Energy bounds for the spin-½ Ising–XX chain with correlated random bonds

An infinite chain has spins Sₙ of length ½ (ħ = 1). A bond of type A adds SᶻₙSᶻₙ₊₁ to H, and one of type B adds 0.5 (SˣₙSˣₙ₊₁ + SʸₙSʸₙ₊₁). The letters form a Markov chain: A follows A with probability 1/3, and follows B with probability 1. Bound the ground-state energy per site, e.

Bounds are rounded outwards (lower ones down, upper ones up). Gaps and percentages come from the printed numbers.

A and B have frequencies 3/5 and 2/5. Share each term equally among the windows of three spins that hold it. H is the sum of the windows' operators, so e is at least the mean of their lowest levels.

bonds | frequency | operator | lowest level
AA | 1/5 | 0.5 Sᶻ₁Sᶻ₂ + 0.5 Sᶻ₂Sᶻ₃ | −0.25
AB | 2/5 | 0.5 Sᶻ₁Sᶻ₂ + 0.25 (Sˣ₂Sˣ₃ + Sʸ₂Sʸ₃) | −√2/8 ≈ −0.1768
BA | 2/5 | 0.25 (Sˣ₁Sˣ₂ + Sʸ₁Sʸ₂) + 0.5 Sᶻ₂Sᶻ₃ | −√2/8 ≈ −0.1768

So e ≥ −0.1915.

On four spins equal shares give −0.1946. Shares may depend on the word, if they still add up along the chain. These optimized and rounded ones do better:

bonds | frequency | operator | lowest level
AAA | 1/15 | Sᶻ₂Sᶻ₃ | −0.25
AAB | 2/15 | Sᶻ₂Sᶻ₃ + 0.25 (Sˣ₃Sˣ₄ + Sʸ₃Sʸ₄) | −√5/8 ≈ −0.2795
ABA | 2/5 | 0 | 0
BAA | 2/15 | 0.25 (Sˣ₁Sˣ₂ + Sʸ₁Sʸ₂) + Sᶻ₂Sᶻ₃ | −√5/8 ≈ −0.2795
BAB | 4/15 | 0.25 (Sˣ₁Sˣ₂ + Sʸ₁Sʸ₂) + Sᶻ₂Sᶻ₃ + 0.25 (Sˣ₃Sˣ₄ + Sʸ₃Sʸ₄) | −√2/4 ≈ −0.3536

So e ≥ −0.1855.

On five spins equal shares give −0.1853. These optimized and rounded ones do better:

bonds | frequency | operator | lowest level
AAAA | 1/45 | 0.5 Sᶻ₂Sᶻ₃ + 0.5 Sᶻ₃Sᶻ₄ | −0.25
AAAB | 2/45 | 0.5 Sᶻ₂Sᶻ₃ + 0.6 Sᶻ₃Sᶻ₄ + 0.15 (Sˣ₄Sˣ₅ + Sʸ₄Sʸ₅) | −(5 + 3√5)/40 ≈ −0.2927
AABA | 2/15 | 0.25 Sᶻ₂Sᶻ₃ + 0.1 (Sˣ₃Sˣ₄ + Sʸ₃Sʸ₄) + 0.15 Sᶻ₄Sᶻ₅ | −√5/20 ≈ −0.1118
ABAA | 2/15 | 0.15 Sᶻ₁Sᶻ₂ + 0.1 (Sˣ₂Sˣ₃ + Sʸ₂Sʸ₃) + 0.25 Sᶻ₃Sᶻ₄ | −√5/20 ≈ −0.1118
ABAB | 4/15 | 0.15 Sᶻ₁Sᶻ₂ + 0.15 (Sˣ₂Sˣ₃ + Sʸ₂Sʸ₃) + 0.35 Sᶻ₃Sᶻ₄ + 0.1 (Sˣ₄Sˣ₅ + Sʸ₄Sʸ₅) | −0.1668
BAAA | 2/45 | 0.15 (Sˣ₁Sˣ₂ + Sʸ₁Sʸ₂) + 0.6 Sᶻ₂Sᶻ₃ + 0.5 Sᶻ₃Sᶻ₄ | −(5 + 3√5)/40 ≈ −0.2927
BAAB | 4/45 | 0.15 (Sˣ₁Sˣ₂ + Sʸ₁Sʸ₂) + 0.6 Sᶻ₂Sᶻ₃ + 0.6 Sᶻ₃Sᶻ₄ + 0.15 (Sˣ₄Sˣ₅ + Sʸ₄Sʸ₅) | −3√5/20 ≈ −0.3354
BABA | 4/15 | 0.1 (Sˣ₁Sˣ₂ + Sʸ₁Sʸ₂) + 0.35 Sᶻ₂Sᶻ₃ + 0.15 (Sˣ₃Sˣ₄ + Sʸ₃Sʸ₄) + 0.15 Sᶻ₄Sᶻ₅ | −0.1668

So e ≥ −0.1802.

From above, cut the chain into blocks in symmetrized ground states, so that cut bonds average to zero. For example, open blocks have ground energies −0.250 for A, −0.250 for B, −0.750 for AAA, −0.604 for AAB, −0.559 for ABA and −0.559 for BAB. Cuts chosen from left to right, each after seeing the bonds of the longest allowed block and the next bond, give e ≤ −0.12499 for blocks of up to 2 spins, −0.153 for 4, −0.162 for 6, −0.165 for 8 and −0.167 for 10.

In the optimized lower bounds below, each window may pass to the next any operator on their common spins, which can beat the shares printed above. A gap is the distance to −0.167, as a fraction of |e| ≈ 0.167.

spins | words | equal shares | gap | optimized | gap | time
3 | 3 | −0.1915 | 15% | −0.1915 | 15% | 0.07 s
4 | 5 | −0.1946 | 17% | −0.1855 | 11% | 0.2 s
5 | 8 | −0.1853 | 11% | −0.1801 | 7.8% | 0.4 s
6 | 13 | −0.186 | 11% | −0.179 | 7.2% | 2 s

Hence −0.179 ≤ e ≤ −0.167. The lower bound comes from the optimized windows of six spins in this table, by a separate certificate that is not printed. As an uncertified estimate, a matrix-product state on a typical sample of 1500 bonds has −0.175 per site, which suggests that roughly 67% of this gap is the upper bound's.